5-state Potts model on the Shastry–Sutherland lattice, with J₁, J₂, J₃, J₄ and J₅

The infinite Shastry–Sutherland lattice has sites (1,−2), (−2,−1), (2,1), (−1,2), repeated with periods (6,0) and (0,6), with metric R² = x² + y². Each site has one of 5 colours s, and H = Σ J δ(sᵢ, sⱼ), counting each pair once, with couplings labelled by symmetry class.

class | R² | example | pairs per site
1 | 8 | (4,−1) to (2,1) | 1/2
2 | 10 | (2,1) to (−1,2) | 2
3 | 20 | (−2,−1) to (2,1) | 1
4 | 32 | (1,−2) to (5,2) | 1/2
5 | 34 | (1,−2) to (−4,1) | 2

Bound the ground-state energy per site, E₀, for (J₁, J₂, J₃, J₄, J₅) = (8, −7, −5, 8, 2), (10, −9, −8, −2, 7), (3, 2, −1, 3, −1), (12, 5, −8, −7, −5), (6, −1, 6, −2, 2) and (6, −2, 1, −2, 6).

With spatial averages P = ⟨δ(sᵢ, sⱼ)⟩, the energy per site is E = (1/2)J₁P₁ + 2J₂P₂ + J₃P₃ + (1/2)J₄P₄ + 2J₅P₅. An inequality that holds in every state of a small cluster can be averaged over all the cluster's symmetry images. That makes it a linear constraint on these moments in any configuration, periodic or not. Below, a, b, c, … are the values on a cluster's sites, in order, and brackets give the classes of their pairs. Each step adds a constraint that the last optimum violates, and minimizes E again. The steps were picked from a wider search, with the final certificate known.

For (8, −7, −5, 8, 2), E = 4P₁ − 14P₂ − 5P₃ + 4P₄ + 4P₅. Term by term, E ≥ −19 at the moments (P₁, P₂, P₃, P₄, P₅) = (0, 1, 1, 0, 0).
On the triangle a (1,−2), b (2,1), c (5,2) [ab, bc in class 2; ac in 4], weights 1, −1, 1 give ⟨Σ N²⟩ = 3 − 4P₂ + 2P₄ ≥ 1, or L₁ = 1 − 2P₂ + P₄ ≥ 0. Here N is the total weight of the sites of one colour, and 5 integers with a given sum have the least Σ N² when as equal as possible. It was −1 at the last optimum; now linear programming gives E ≥ −15 at (0, 1, 1, 1, 0).
On the triangle a (−2,−1), b (2,1), c (1,4) [bc in 2; ab in 3; ac in 5], weights 1, −1, 1 give ⟨Σ N²⟩ = 3 − 2P₂ − 2P₃ + 2P₅ ≥ 1, or L₂ = 1 − P₂ − P₃ + P₅ ≥ 0. It was −1; now E ≥ −11 at (0, 1, 1, 1, 1).
On (2,1), (−1,2), (1,4) [bc in 1; ab, ac in 2], weights −1, 1, 1 give ⟨Σ N²⟩ = 3 + 2P₁ − 4P₂ ≥ 1, or L₃ = 1 + P₁ − 2P₂ ≥ 0. It was −1; now E ≥ −10 at (0, 1/2, 1, 0, 1/2).
The certificate is E + 10 = 4L₁ + 4L₂ + L₃ + 3P₁ + (1 − P₃), in which no term is negative. From above, a search of periodic cells suggests colour 1 where 3x + y ≡ 1, 11 mod 12; otherwise colour 2 (8-site cell). Per cell 0 of 4, 8 of 16, 8 of 8, 0 of 4 and 8 of 16 pairs are alike, which matches the optimum, so E₀ = −10.
Relative to the ordering energy (a uniformly random configuration’s energy minus this one’s), −7/5 + 10 = 43/5, the gap went 105%, 58%, 12%, 0, and dropping one constraint reopens it to 12% (L₁), 23% (L₂) or 12% (L₃). For general couplings the multipliers are J₄/2 on L₁, 2J₅ on L₂, (−2J₂ − J₄ − 2J₅)/2 on L₃, (J₁ + 2J₂ + J₄ + 2J₅)/2 on P₁ and −J₃ − 2J₅ on (1 − P₃). Varying J₄ alone, the proof holds for 2 ≤ J₄ ≤ 10. Below 2 the structure is beaten by colour 1 everywhere, with moments (1, 1, 1, 1, 1).

For (10, −9, −8, −2, 7), E = 5P₁ − 18P₂ − 8P₃ − P₄ + 14P₅. With L₁ to L₃, E ≥ −14 at (0, 1/2, 1/2, 1, 0).
On (1,−2), (−1,2), (5,2) [ab in 3; ac in 4; bc in a further class 6, with R² = 36], weights −1, 1, 1 give ⟨Σ N²⟩ = 3 − 2P₃ − 2P₄ + 2P₆ ≥ 1, or 1 − P₃ − P₄ + P₆ ≥ 0. On a (−2,−1), b (−4,1), c (2,1), d (1,4) [ab in 1; cd in 2; ac in 3; ad, bd in 5; bc in 6], weights 1, 1, −1, 1 give ⟨Σ N²⟩ = 4 + 2P₁ − 2P₂ − 2P₃ + 4P₅ − 2P₆ ≥ 1+1, or 1 + P₁ − P₂ − P₃ + 2P₅ − P₆ ≥ 0. Adding these two cancels P₆ and leaves L₄ = 2 + P₁ − P₂ − 2P₃ − P₄ + 2P₅ ≥ 0. It was −1/2, but (1/3, 2/3, 1/3, 1, 0) still reaches −14.
On a (4,−1), b (2,1), c (−1,2), d (1,4) [ab, cd in 1; bc, bd in 2; ac, ad in 5], weights 1, −1, 1, 1 give ⟨Σ N²⟩ = 4 − 4P₂ + 4P₅ ≥ 1+1, or L₅ = 1 − 2P₂ + 2P₅ ≥ 0. It was −1/3; now E ≥ −27/2 at (0, 1/2, 1/2, 1/2, 0).
On a (1,−2), b (4,−1), c (2,1), d (−1,2), e (5,2), f (1,4), with [ab] for δ(a, b), add these lines, whose means follow the arrows:
  2([bc] + [df]) → 4P₁
  −([ac] + [ce]) − 2([ab] + [be]) → −6P₂
  −2([ad] + [ef]) → −4P₃
  −[ae] → −P₄
  2([bd] + [bf]) → 4P₅
Over 5⁶ states the least sum is −5, so L₆ = 5 + 4P₁ − 6P₂ − 4P₃ − P₄ + 4P₅ ≥ 0. It was −1/2; now E ≥ −13 at (0, 1/2, 1/2, 0, 0).
The certificate is E + 13 = 4L₂ + L₃ + 3L₅ + L₆. Take colour 1 at (1,−2), (−2,−1), (2,1), (−1,2); colour 2 at (7,−2), (4,−1), (−4,1), (5,2); colour 3 at (5,−4), (7,4), (4,5), (−4,7); otherwise colour 4, with periods (12,0), (0,12) (16-site cell). Per cell 0 of 8, 16 of 32, 8 of 16, 0 of 8 and 0 of 32 pairs are alike, which matches the optimum, so E₀ = −13.
Relative to the ordering energy, −8/5 + 13 = 57/5, the gap went 8.8%, 8.8%, 4.4%, 0, and dropping one constraint reopens it to 18% (L₂), 4.4% (L₃), 8.8% (L₅) or 4.4% (L₆). The simpler choice of colour 1 where 3x + y ≡ 1, 11 mod 12; otherwise colour 2 (8-site cell) has moments (0, 1/2, 1, 0, 1/2), so the certificate's nonzero term is L₅ = 1, and it lies 3·1 = 3 above the lower bound.

For (3, 2, −1, 3, −1), E = (3/2)P₁ + 4P₂ − P₃ + (3/2)P₄ − 2P₅. With L₁ to L₆, E ≥ −3 at (0, 0, 1, 0, 1).
On the sites of L₂, weights −1, 1, 1 give ⟨Σ N²⟩ = 3 + 2P₂ − 2P₃ − 2P₅ ≥ 1, or L₇ = 1 + P₂ − P₃ − P₅ ≥ 0. It was −1; now E ≥ −2 at (0, 0, 0, 0, 1).
On (4,−1), (−1,2), (1,4) [bc in 1; ab, ac in 5], weights −1, 1, 1 give ⟨Σ N²⟩ = 3 + 2P₁ − 4P₅ ≥ 1, or L₈ = 1 + P₁ − 2P₅ ≥ 0. It was −1; now E ≥ −3/2 at (0, 0, 1/2, 0, 1/2).
The certificate is E + 3/2 = L₇ + (1/2)L₈ + P₁ + 3P₂ + (3/2)P₄. Take colour 1 at (5,−4), (−2,−1), (2,1), (7,4); colour 2 at (1,−2), (−1,2), (4,5), (−4,7); colour 3 at (−1,−4), (4,−1), (−4,1), (1,4); otherwise colour 4, with periods (12,0), (0,12) (16-site cell). Per cell 0 of 8, 0 of 32, 8 of 16, 0 of 8 and 16 of 32 pairs are alike, which matches the optimum, so E₀ = −3/2.
Relative to the ordering energy, 4/5 + 3/2 = 23/10, the gap went 65%, 22%, 0, and dropping one constraint reopens it to 22% (L₇) or 22% (L₈). As P₅ = 1/2 − (1/2)L₈ + (1/2)P₁, any configuration within ε of E₀ has 1/2 − ε ≤ P₅ ≤ 1/2 + (1/2)ε.

For (12, 5, −8, −7, −5), E = 6P₁ + 10P₂ − 8P₃ − (7/2)P₄ − 10P₅. With L₁ to L₈, E ≥ −25/2 at (0, 0, 1/2, 1, 1/2).
The certificate is E + 25/2 = 8L₇ + L₈ + 5P₁ + 2P₂ + (7/2)(1 − P₄). Take colour 1 where y ≡ 1, 5 mod 9; colour 2 for 2, 7; otherwise colour 3 (12-site cell). Per cell 0 of 6, 0 of 24, 6 of 12, 6 of 6 and 12 of 24 pairs are alike, which matches the optimum, so E₀ = −25/2.
Relative to the ordering energy, −11/10 + 25/2 = 57/5, dropping one constraint reopens the gap to 35% (L₇) or 8.8% (L₈). For general couplings the multipliers are −J₃ on L₇, (J₃ − 2J₅)/2 on L₈, (J₁ − J₃ + 2J₅)/2 on P₁, 2J₂ + J₃ on P₂ and −J₄/2 on (1 − P₄). Varying J₂ alone, the proof holds for J₂ ≥ 4.

For (6, −1, 6, −2, 2), E = 3P₁ − 2P₂ + 6P₃ − P₄ + 4P₅. With L₁ to L₈, E ≥ −2 at (0, 1/2, 0, 1, 0).
On a (2,−5), b (1,−2), c (4,−1), d (2,1), e (−1,2), f (5,2) [cd in 1; ab, bc, bd, cf, de, df in 2; ac, be in 3; bf in 4; ce in 5; ad, ef in 6; ae, af in a further class 7, with R² = 58], weights 1, −2, 1, 1, −1, 1 give ⟨Σ N²⟩ = 9 + 2P₁ − 10P₂ + 6P₃ − 4P₄ − 2P₅ ≥ 1, or L₉ = 4 + P₁ − 5P₂ + 3P₃ − 2P₄ − P₅ ≥ 0. It was −1/2; now E ≥ −9/5 at (0, 2/5, 0, 1, 0).
On (1,−2), (−1,2), (5,2) [ab in 3; ac in 4; bc in 6], weights 1, 1, −1 give ⟨Σ N²⟩ = 3 + 2P₃ − 2P₄ − 2P₆ ≥ 1, or 1 + P₃ − P₄ − P₆ ≥ 0. On a (1,−2), b (2,1), c (−1,2), d (1,4) [cd in 1; ab, bc, bd in 2; ac in 3; ad in 6], weights 1, −1, 1, 1 give ⟨Σ N²⟩ = 4 + 2P₁ − 6P₂ + 2P₃ + 2P₆ ≥ 1+1, or 1 + P₁ − 3P₂ + P₃ + P₆ ≥ 0. Adding these two cancels P₆ and leaves L₁₀ = 2 + P₁ − 3P₂ + 2P₃ − P₄ ≥ 0. It was −1/5; now E ≥ −5/3 at (0, 1/3, 0, 1, 0).
The certificate is E + 5/3 = (2/3)L₁₀ + (7/3)P₁ + (14/3)P₃ + (1/3)(1 − P₄) + 4P₅. Take colour 1 at (4,−13), (−4,−11), (−7,−10), (10,−7), (1,−2), (2,1), (5,2), (−5,4), (−2,5), (−1,8), (8,13), (7,16); colour 2 at (−2,−13), (−1,−10), (8,−5), (7,−2), (4,−1), (−4,1), (−7,2), (10,5), (1,10), (2,13), (5,14), (−5,16); colour 3 at (10,−13), (1,−8), (2,−5), (5,−4), (−5,−2), (−2,−1), (−1,2), (8,7), (7,10), (4,11), (−4,13), (−7,14); colour 4 at (8,−11), (7,−8), (4,−7), (−4,−5), (−7,−4), (10,−1), (1,4), (2,7), (5,8), (−5,10), (−2,11), (−1,14); otherwise colour 5, with periods (18,0), (0,30) (60-site cell). Per cell 0 of 30, 40 of 120, 0 of 60, 30 of 30 and 0 of 120 pairs are alike, which matches the optimum, so E₀ = −5/3.
Relative to the ordering energy, 2 + 5/3 = 11/3, the gap went 9.1%, 3.6%, 0, and dropping one constraint reopens it to 3.6% (L₁₀). As P₂ = 1/3 − (1/3)L₁₀ + (1/3)P₁ + (2/3)P₃ + (1/3)(1 − P₄), any configuration within ε of E₀ has 1/3 − (1/2)ε ≤ P₂ ≤ 1/3 + ε.

For (6, −2, 1, −2, 6), E = 3P₁ − 4P₂ + P₃ − P₄ + 12P₅. With L₁ to L₁₀, E ≥ −11/4 at (0, 1/2, 1/4, 1, 0).
The certificate is E + 11/4 = (5/4)L₃ + (1/2)L₁₀ + (5/4)P₁ + (1/2)(1 − P₄) + 12P₅. Take colour 1 at (2,−5), (−5,−2), (1,−2), (−2,−1), (2,1), (−1,2), (5,2), (−2,5); colour 2 at (1,−8), (−2,−7), (4,−7), (5,−4), (−10,1), (−4,1), (−7,2), (1,10); colour 3 at (−4,−5), (−1,−4), (−8,−1), (8,1), (1,4), (7,4), (4,5), (5,8); otherwise colour 4, with periods (12,12), (12,−12) (32-site cell). Per cell 0 of 16, 32 of 64, 8 of 32, 16 of 16 and 0 of 64 pairs are alike, which matches the optimum, so E₀ = −11/4.
Relative to the ordering energy, 11/5 + 11/4 = 99/20, dropping one constraint reopens the gap to 1.7% (L₁₀). Dropping just L₃ costs nothing. The simpler choice of colour 1 where y ≡ 1, 2 mod 12; colour 2 for 10, 11; colour 3 for 4, 5; otherwise colour 4 (8-site cell) has moments (0, 1/2, 0, 0, 0), so the certificate's nonzero terms are L₁₀ = 1/2 and 1 − P₄ = 1, and it lies (1/2)·(1/2) + (1/2)·1 = 3/4 above the lower bound.

The searches whose results were kept took 0.7 s.